Band minimum with Rashba spin–orbit coupling, in a square lattice with plane group p4gm

A spin-½ particle in the infinite plane has H = p² + 0.3 p₁σy − 0.3 p₂σx + V, where p₁ and p₂ are the components of −i∇ along ∇x and across it (on the side of ∇y), and

V = 2.5 C₁ + 4 C₂
C₁ = sin 2x sin y − sin x sin 2y
C₂ = cos 2x cos 2y

Lengths are in units of a/2π and energies of (2πħ/a)²/2m, for a square of side a. Reciprocal vectors G = (h, j) have integer entries, and |G|² = h² + j². Bound its least energy E₁ over all Bloch vectors.

Bounds are rounded outwards (lower ones down, upper ones up), and squared distances are rounded up. Percentages come from the printed numbers.

Term by term V ≥ −(2.5×2 + 4×1) = −9, and subdividing the cell proves V ≥ v = −4.79. First bound E₀, the least energy of p² + V, whose eigenfunction is positive and so fully symmetric.

function | t = p² | mean square
f₁ = 1 | 0 | 1
f₂ = cos x cos y | 2 | 1/4
f₃ = cos 2x + cos 2y | 4 | 1
f₄ = sin 2x sin y − sin x sin 2y | 5 | 1/2
f₅ = cos 2x cos 2y | 8 | 1/4
f₆ = cos 3x cos y + cos x cos 3y | 10 | 1/2
f₇ = cos 4x + cos 4y | 16 | 1
f₈ = sin 4x sin y − sin x sin 4y | 17 | 1/2
f₉ = cos 3x cos 3y | 18 | 1/4
f₁₀ = cos 4x cos 2y + cos 2x cos 4y | 20 | 1/2
f₁₁ = sin 4x sin 3y − sin 3x sin 4y | 25 | 1/2

C₁f₁ = f₄
C₂f₁ = f₅
Vf₁ = 2.5 f₄ + 4 f₅
C₁f₄ = (1/2) f₁ − (1/2) f₂ − (1/4) f₃ + (1/2) f₆ − (1/4) f₇ − (1/2) f₉ + (1/4) f₁₀
C₂f₄ = −(1/4) f₈ + (1/4) f₁₁
Vf₄ = 1.25 f₁ − 1.25 f₂ − 0.625 f₃ + 1.25 f₆ − 0.625 f₇ − f₈ − 1.25 f₉ + 0.625 f₁₀ + f₁₁

Orthogonal to f₁ and f₄, p² + V ≥ t + v ≥ 2 − 4.79 = −2.79. So E = −2.926 is a lower bound if the Schur complement of p² + V − E on f₁ and f₄ is nonnegative. Each other function lowers that by at most the product of its couplings over t + v − E, which leaves [[a, b], [b, c]], with
a = 2.926 − 4/6.136 ≥ 2.2741
c = 3.963 − 0.390625/0.136 − 0.390625/2.136 − 0.78125/8.136 − 0.390625/14.136 − 0.5/15.136 − 0.390625/16.136 − 0.1953125/18.136 − 0.5/23.136 ≥ 0.6946
b = 1.25
As a > 0 and ac ≥ b², E₀ ≥ −2.926. From above, f₁ + u f₄ has energy (2.5 u + 2.5 u²)/(1 + 0.5 u²), and u = −0.45 gives E₀ ≤ −0.561. More functions give −1.04008 ≤ E₀ ≤ −1.04007.

Without V the least energy is min [p² − 0.3 |p|] = −0.0225, so E₁ ≥ −4.8125. Multiplying the minimizing spinor plane wave by that eigenfunction gives E₁ ≤ E₀ − 0.0225 ≤ −1.0625. Completing squares, H = (p₁ + 0.15σy)² + (p₂ − 0.15σx)² − 0.045 + V. A gauge field, even a matrix one, can't bring the kinetic energy below that of the spinor's modulus, so this diamagnetic inequality gives E₁ ≥ E₀ − 0.045 ≥ −1.0851. Or give a share s of p² to the spin terms and the rest to V, and add the two parts' least energies. These rows include the best of s = 0.1, 0.2, …, 0.9:

s | spin part ≥ | lattice part ≥ | E₁ ≥
0.2 | −0.1125 | −1.2477 | −1.3602
0.4 | −0.0563 | −1.5401 | −1.5964

V's symmetries, with the spin turned to match, and time reversal leave 1/8 of the zone, a triangle with corners Γ = (0, 0), X = (1/2, 0) and M = (1/2, 1/2). Keep 354 spinor waves, and use H ≥ p² − 0.3 |p| − 4.79 on the rest, with |p| ≥ |G| − max |k|, in a Schur complement at energy 0.5, to get a lower matrix. Cut the domain into cells, and let μ be the lower matrix's least eigenvalue at k, which is at most the lowest band there. For any point c, μ − |k − c|² is concave in k, so its least value at the corners bounds the whole cell. With rounded entries, eight triangles give E₁ ≥ −1.0734:

corners | μ there | c | squared distance to c | least difference
Γ, (1/8, 0), (1/8, 1/8) | −1.0541, −1.0691, −1.0691 | (0.12, 0.06) | 0.0180, 0.0037, 0.0043 | −1.0734
(1/8, 0), (3/16, 1/16), (1/8, 1/8) | −1.0691, −1.0680, −1.0691 | (0.12, 0.06) | 0.0037, 0.0046, 0.0043 | −1.0734
(1/8, 0), (1/4, 0), (3/16, 1/16) | −1.0691, −1.0628, −1.0680 | (0.16, 0.02) | 0.0017, 0.0085, 0.0026 | −1.0713
(1/8, 1/8), (3/16, 1/16), (1/4, 1/8) | −1.0691, −1.0680, −1.0581 | (0.15, 0.1) | 0.0013, 0.0029, 0.0107 | −1.0709
(1/8, 1/8), (1/4, 1/8), (1/4, 1/4) | −1.0691, −1.0581, −1.0413 | (0.14, 0.12) | 0.0003, 0.0122, 0.0290 | −1.0703
(3/16, 1/16), (1/4, 0), (1/4, 1/8) | −1.0680, −1.0628, −1.0581 | (0.2, 0.05) | 0.0004, 0.0050, 0.0082 | −1.0684
(1/4, 0), X, (1/4, 1/4) | −1.0628, −0.9880, −1.0413 | (0.25, 0.08) | 0.0064, 0.0689, 0.0289 | −1.0702
(1/4, 1/4), X, M | −1.0413, −0.9880, −0.8748 | (0.32, 0.18) | 0.0098, 0.0648, 0.1348 | −1.0528

Ritz's value at about (0.148, 0.016), found by the bisection below, gives E₁ ≤ −1.069510. The slack is the distance to the best upper bound, as a share of E₀ − E₁ ≈ 0.0294. Now bisect the worst cell repeatedly, each half keeping its parent's bound if that is better. Here the corner values and distances aren't rounded.

method | E₁ ≥ | slack | time
diamagnetic | −1.0851 | 53% | –
sharing, s = 0.2 | −1.3602 | 989% | –
one triangle | −1.1066 | 126% | 0.2 s
eight triangles | −1.0730 | 12% | 2.2 s
30 triangles | −1.06985 | 1.2% | 8.4 s
120 triangles | −1.069545 | 0.12% | 33 s
500 triangles | −1.069533 | 0.078% | 120 s

So −1.069533 ≤ E₁ ≤ −1.069510. At Γ the band is at least −1.0541, so the minimum isn't there. The spin terms gain between 1.30 and 1.31 times what they do without V. At other couplings:

spin–orbit terms times | E₀ − E₁ | without V | a near-best k
0.5 | [0.0073, 0.0074] | 0.0056 | (0.07, 0.02)
1 | [0.0294, 0.0295] | 0.0225 | (0.15, 0.02)
1.5 | [0.0664, 0.0665] | 0.0506 | (0.23, 0)